Relaxation rate of a birth–death process with saturable gain

A count n = 0, 1, 2, … rises by one at rate b(n) = 12(n + 1)/(n + 6) (saturable gain) and falls by one at rate d(n) = 0.25n(n + 3) (recombination with an excess partner). Bound the generator's gap Δ, with no cut-off on n.

Bounds are rounded outwards (lower ones down, upper ones up), and the constant B in Hardy's inequality is rounded up. Percentages come from the printed bounds.

For any observable f, the differences f(n+1) − f(n) decay under a tridiagonal matrix whose row n is −d(n), a(n) = b(n) + d(n+1), −b(n+1). Constants drop out, so its lowest level is Δ. A positive trial vector with successive ratios v(n) gives Chen's Barta-type bound Δ ≥ inf κ(n), κ = a(n) − d(n)/v(n−1) − b(n+1)v(n).
With v = 1, κ = (n³ + 15n² + 68n − 36)/[2(n + 6)(n + 7)], and runs −3/7, 3/7, 7/6, 11/6, 27/11, 67/22, …. Its least value is at n = 0, and gives no bound.

From π(n+1)/π(n) = b(n)/d(n+1), the equilibrium π runs 0.0782, 0.1563, 0.2144, 0.2144, 0.1634, 0.0980, 0.0475, 0.0190, 0.0064, …, with median 3. Hardy's inequality gives Δ ≥ 1/(4B), where B is the largest product of a tail's probability and the resistance Σ1/(πb) between it and the median. From the unrounded π, the largest on each side are 0.07817 × 9.298 for n ≤ 0 and 0.1733 × 1.895 for n ≥ 5. So Δ ≥ 1/(4 × 0.727) ≥ 0.343.

To force κ ≥ x, take p(n) = b(n+1)v(n) from the pivots p(n) = a(n) − x − b(n)d(n)/p(n−1):
n | b | d | a | p at x = 1.26, rounded down | at 1.27, up
0 | 2 | 0 | 3 | 1.74 | 1.73
1 | 24/7 | 1 | 83/14 | 2.698 | 2.677
2 | 4.5 | 2.5 | 9 | 3.57 | 3.528
3 | 16/3 | 4.5 | 37/3 | 4.35 | 4.261
4 | 6 | 7 | 16 | 5.084 | 4.874
5 | 72/11 | 10 | 441/22 | 5.91 | 5.347
6 | 7 | 13.5 | 24.5 | 7.25 | 5.557
7 | 96/13 | 17.5 | 382/13 | 10.29 | 4.86
8 | 54/7 | 22 | 243/7 | – | −1.476
As p(7) ≥ b(8), continue with v = 1. Then κ(8 + j) − 1.26 ≥ (25j³ + 912j² + 10673j + 36270)/[50(j + 14)(j + 15)] ≥ 0, so Δ ≥ 1.26. The pivot −1.476 shows that a finite block has a level at or below 1.27, so Δ ≤ 1.27.

The same two tests, with x optimized:
pivots kept | tail v | Δ ≥ | Δ ≤ | width over the best upper bound | seconds
2 | 1 | 0.202 | 2.11 | 150% | 0.1
4 | 1 | 0.999 | 1.51 | 40% | 0.1
6 | 1 | 1.236 | 1.319 | 6.5% | 0.09
7 | 1 | 1.2592 | 1.287 | 2.2% | 0.1
9 | 1 | 1.26742 | 1.2695 | 0.16% | 0.1
11 | 1 | 1.26786 | 1.26796 | 0.0079% | 0.1
13 | 1 | 1.26788 | 1.26789 | <0.001% | 0.1

So 1.26788 ≤ Δ ≤ 1.26789, a width of under 0.001% of the upper bound. Hardy reaches 27% of that bound. The test function n has ⟨b⟩/Var n ≈ 4.964/3.067, about 1.28 times that bound (uncertified).